Cutting a 16-site piece of the square lattice into fragments: lower bounds in the attractive Hubbard model

The sites, with one orbital each, lie on a square grid:

     1   2
 3   4   5   6   7
 8   9  10  11  12
    13  14
    15  16

The 22 nearest-neighbour bonds are 1–2, 3–4–5–6–7, 8–9–10–11–12, 13–14, 15–16, 1–4, 2–5, 3–8, 4–9, 5–10, 6–11, 7–12, 9–13, 10–14, 13–15 and 14–16. The Hamiltonian is H = −Σ tᵢⱼhᵢⱼ + U Σ nᵢ↑nᵢ↓, where hᵢⱼ = Σσ (c†ᵢσ cⱼσ + h.c.) hops along a bond. The hopping tᵢⱼ is 0.5 on 5–6 and 9–13, and 1 on the other bonds, with U = −2.

We bound E₀, the lowest energy of this finite lattice model with 15 electrons, using interacting pieces of at most six sites.

Bounds are rounded outwards (lower ones down, upper ones up). Gaps and percentages come from the printed numbers.

From above, the best determinant found gives −27.618 and a matrix-product state of bond dimension 200 gives E₀ ≤ −28.292, with a hopping energy of −18.6. For a lower bound, put xᵢ = nᵢ − 1 and qᵢ = xᵢ²/2. Since Σxᵢ = −1, the on-site terms equal −2Σqᵢ + 1, and any multiple μ(Σxᵢ + 1) can be subtracted. If H is cut into pieces, E₀ is at least the sum of their lowest eigenvalues, each taken over all electron numbers N and spins S (Anderson's bound).

Start with the squares. Each term is shared equally among those of the seven pieces that contain it. Here μ = 0, which leaves a constant of 1. Like pieces share a row.

piece | how many | N, S | energy ≥
−(h₁₂ + h₁₄ + h₂₅) − (1/2)h₄₅ − 2(q₁ + q₂) − (2/3)(q₄ + q₅) | 2 | 4, 0 | −5.686
−(1/2)(h₄₅ + h₄₉ + h₅,₁₀ + h₉,₁₀) − (2/3)(q₄ + q₅ + q₉ + q₁₀) | 1 | 4, 0 | −2.912
−(1/2)(h₅₆ + h₅,₁₀ + h₆,₁₁) − h₁₀,₁₁ − (2/3)(q₅ + q₁₀) − (q₆ + q₁₁) | 2 | 4, 0 | −3.992
−(h₆₇ + h₇,₁₂ + h₁₁,₁₂) − (1/2)h₆,₁₁ − (q₆ + q₁₁) − 2(q₇ + q₁₂) | 2 | 4, 0 | −5.920

So E₀ ≥ 1 − 2×5.686 − 2.912 − 2×3.992 − 2×5.920 = −33.108. The pieces' ground states disagree: ⟨h₄₅⟩ is −0.29 in {1, 2, 4, 5} but 0.97 in {4, 5, 9, 10} (the symmetry-averaged trial state has 0.62), and ⟨q₁₀⟩ is 0.306 in {5, 6, 10, 11} but 0.367 in {4, 5, 9, 10} (the trial state has 0.296). Moving a little of a term to the piece where it contributes the higher energy raises the sum.

The next table tunes the shares, then adds a free-electron piece that spans the whole graph (its minimum is −Σ|one-electron levels|), and then lets overlapping pieces trade terms Sᵢ·Sⱼ, xᵢxⱼ and longer hops that cancel in the sum. Each entry has its own tuned μ.

pieces | how many | sites in each | equal | tuned | free piece | trades | gap/hopping energy | seconds
bonds | 22 | 2 | −48.75 | −48.05 | −33.61 | −33.61 | 29% | 1.9
stars (a site and its neighbours) | 16 | 3–5 | −35.31 | −33.41 | −31.64 | −31.54 | 17% | 3.6
connected triples | 44 | 3 | −39.59 | −37.76 | −32.36 | −32.31 | 22% | 6.2
squares | 7 | 4 | −33.04 | −31.86 | −30.97 | −30.96 | 14% | 1.2
connected sets of four | 91 | 4 | −39.43 | −31.41 | −30.86 | −30.70 | 13% | 68
fused squares (joined in pairs where they share a bond) | 6 | 6 | −32.96 | −30.63 | −30.21 | −29.93 | 8.8% | 12

For the fused squares, the three steps remove 50%, 9% and 6% of the equal shares' gap.

Here is a whole certificate on the fused squares, with the shares from the column “free piece” rounded. Here μ = −0.1, which leaves a constant of 1.1. Two pieces are left with no terms. Copies are images under the twofold symmetry of H. A piece's slack is its mean in the symmetry-averaged trial state less its bound.

piece | copies | N, S | energy ≥ | slack
−0.8(h₁₂ + h₂₅) − 0.7h₁₄ − 0.6h₄₅ − 0.1h₄₉ − 0.2h₅,₁₀ − 2(q₁ + q₂) − q₄ − 1.8q₅ + 0.1(x₁ + x₂) | 2 | 6, 0 | −5.505 | 0.351
−0.3h₅₆ − 0.2h₅,₁₀ − 0.9(h₆₇ + h₇,₁₂ + h₁₁,₁₂) − 0.8h₆,₁₁ − 0.4h₁₀,₁₁ − 0.2q₅ − 2(q₆ + q₇ + q₁₁ + q₁₂) − q₁₀ + 0.1(x₅ + x₆ + x₇ + x₁₀ + x₁₁ + x₁₂) | 2 | 6, 0 | −7.489 | 0.388
−0.2(h₁₂ + h₂₅ + h₃₈ + h₅₆ + h₆,₁₁ + h₈₉ + h₉,₁₃ + h₁₃,₁₄) − 0.3(h₁₄ + h₃₄ + h₄₅ + h₄₉) − 0.6(h₅,₁₀ + h₉,₁₀ + h₁₀,₁₁ + h₁₀,₁₄) − 0.1(h₆₇ + h₇,₁₂ + h₁₁,₁₂ + h₁₃,₁₅ + h₁₄,₁₆ + h₁₅,₁₆) + 0.1x₄ − 0.1x₁₀ | 1 | free | −5.414 | 0.533

So E₀ ≥ 1.1 − 2×5.505 − 2×7.489 − 5.414 = −30.302. The slacks of all copies add up to 2.011, which is this certificate's gap up to rounding, and 39% of that lies in the piece on {5, 6, 7, 10, 11, 12} and its image. The best entry in the table of all the cuts gives −29.93 ≤ E₀ ≤ −28.292.